The Neumann gap of a polyomino of 17 squares

· A · B C · · ·
· D E F G H I ·
J K · L · · M N
O P · Q · · · ·

With ∂ψ/∂n = 0 on the boundary of these 17 unit squares, the continuum −∇² has λ₁ = 0. Bound λ₂. Does the Payne–Weinberger bound for convex regions survive?

Bounds are rounded outwards (lower ones down, upper ones up). Widths and ratios come from the printed bounds.

Let m be the mean of ψ on a square. Over adjacent pairs, Σ(m − m′)² ≤ ∫|∇ψ|², and the variance within the squares is at most ∫|∇ψ|²/π². Adding the variances between and within them gives 1/λ₂ ≤ 1/a + 1/π², where a is the gap of the squares' graph Laplacian.

Dropping CG and OP leaves a tree. Join every pair of squares by its path. By Cauchy–Schwarz, 17/a is at most the largest total length of the paths through one link.

link | smaller side | sizes | each side's summed distances to it | total length
EF | ADEJKOP | 7, 10 | 15, 21 | 7×10 + 10×15 + 7×21 = 367
DE | ADJKOP | 6, 11 | 9, 31 | 6×11 + 11×9 + 6×31 = 351
FG | GHIMN | 5, 12 | 10, 28 | 5×12 + 12×10 + 5×28 = 320
GH | HIMN | 4, 13 | 6, 40 | 4×13 + 13×6 + 4×40 = 290
DK | JKOP | 4, 13 | 4, 43 | 4×13 + 13×4 + 4×43 = 276
HI | IMN | 3, 14 | 3, 53 | 3×14 + 14×3 + 3×53 = 243
IM | MN | 2, 15 | 1, 67 | 2×15 + 15×1 + 2×67 = 179
JK | JO | 2, 15 | 1, 57 | 2×15 + 15×1 + 2×57 = 159
BF | BC | 2, 15 | 1, 40 | 2×15 + 15×1 + 2×40 = 125
FL | LQ | 2, 15 | 1, 40 | 2×15 + 15×1 + 2×40 = 125
MN | N | 1, 16 | 0, 82 | 16 + 82 = 98
JO | O | 1, 16 | 0, 72 | 16 + 72 = 88
KP | P | 1, 16 | 0, 59 | 16 + 59 = 75
BC | C | 1, 16 | 0, 55 | 16 + 55 = 71
LQ | Q | 1, 16 | 0, 55 | 16 + 55 = 71
AD | A | 1, 16 | 0, 50 | 16 + 50 = 66

So a ≥ 17/367 and λ₂ ≥ 0.0461. The full Laplacian has the diagonal (1, 2, 2, 3, 2, 4, 3, 2, 2, 2, 3, 2, 2, 1, 2, 2, 1). With 0.0723 taken off it, the pivots are 0.928, 1.93, 1.41, 1.85, 1.39, 2.50, 1.47, 1.25, 1.13, 1.93, 1.54, 1.07, 0.955, −0.119, 1.26, 0.025, 0.0087. Only N's is negative, so a > 0.0723 and λ₂ ≥ 0.0717. From above, try a bilinear ψ with these corner values:

  · −11 −12   4   5   7   ·   ·   ·
  · −12 −10   0   5  10  17  20   ·
−18 −16 −11  −1   4  11  18  21  23
−19 −18 −18   2   2   ·  22  22  23
−19 −19 −19   2   2   ·   ·   ·   ·

Summed from A to Q, ∫|∇ψ|² = (12 + 94 + 96 + 120 + 606 + 156 + 220 + 300 + 60 + 28 + 184 + 64 + 60 + 16 + 4 + 6 + 0)/6 = 1013/3, ∫ψ² = (4560 + 484 + 1686 + 5460 + 1392 + 222 + 2134 + 7206 + 13026 + 11356 + 9016 + 136 + 15528 + 17830 + 12658 + 12324 + 144)/36 = 57581/18 and ∫ψ = −1/4. Without its mean, ψ gives λ₂ ≤ 0.106. On triangles of diameter h, Crouzeix–Raviart elements with Liu's correction, and conforming linear ones, give these lower and upper bounds:

h | edges | lower | upper | width/upper | time
1 | 118 | 0.080 | 0.107 | 25% | 7 ms
1/2 | 440 | 0.0868 | 0.0975 | 11% | 10 ms
1/4 | 1696 | 0.0897 | 0.0941 | 4.7% | 30 ms
1/8 | 6656 | 0.0910 | 0.0927 | 1.8% | 0.2 s (also bounding λ₃ to λ₆)

The farthest corners are 8 apart across and 2 in height. For a convex region, Payne and Weinberger would give λ₂ ≥ π²/68 = 0.145. Here that is false: it is 1.56 times the upper bound 0.0927, and the bilinear trial state already refutes it.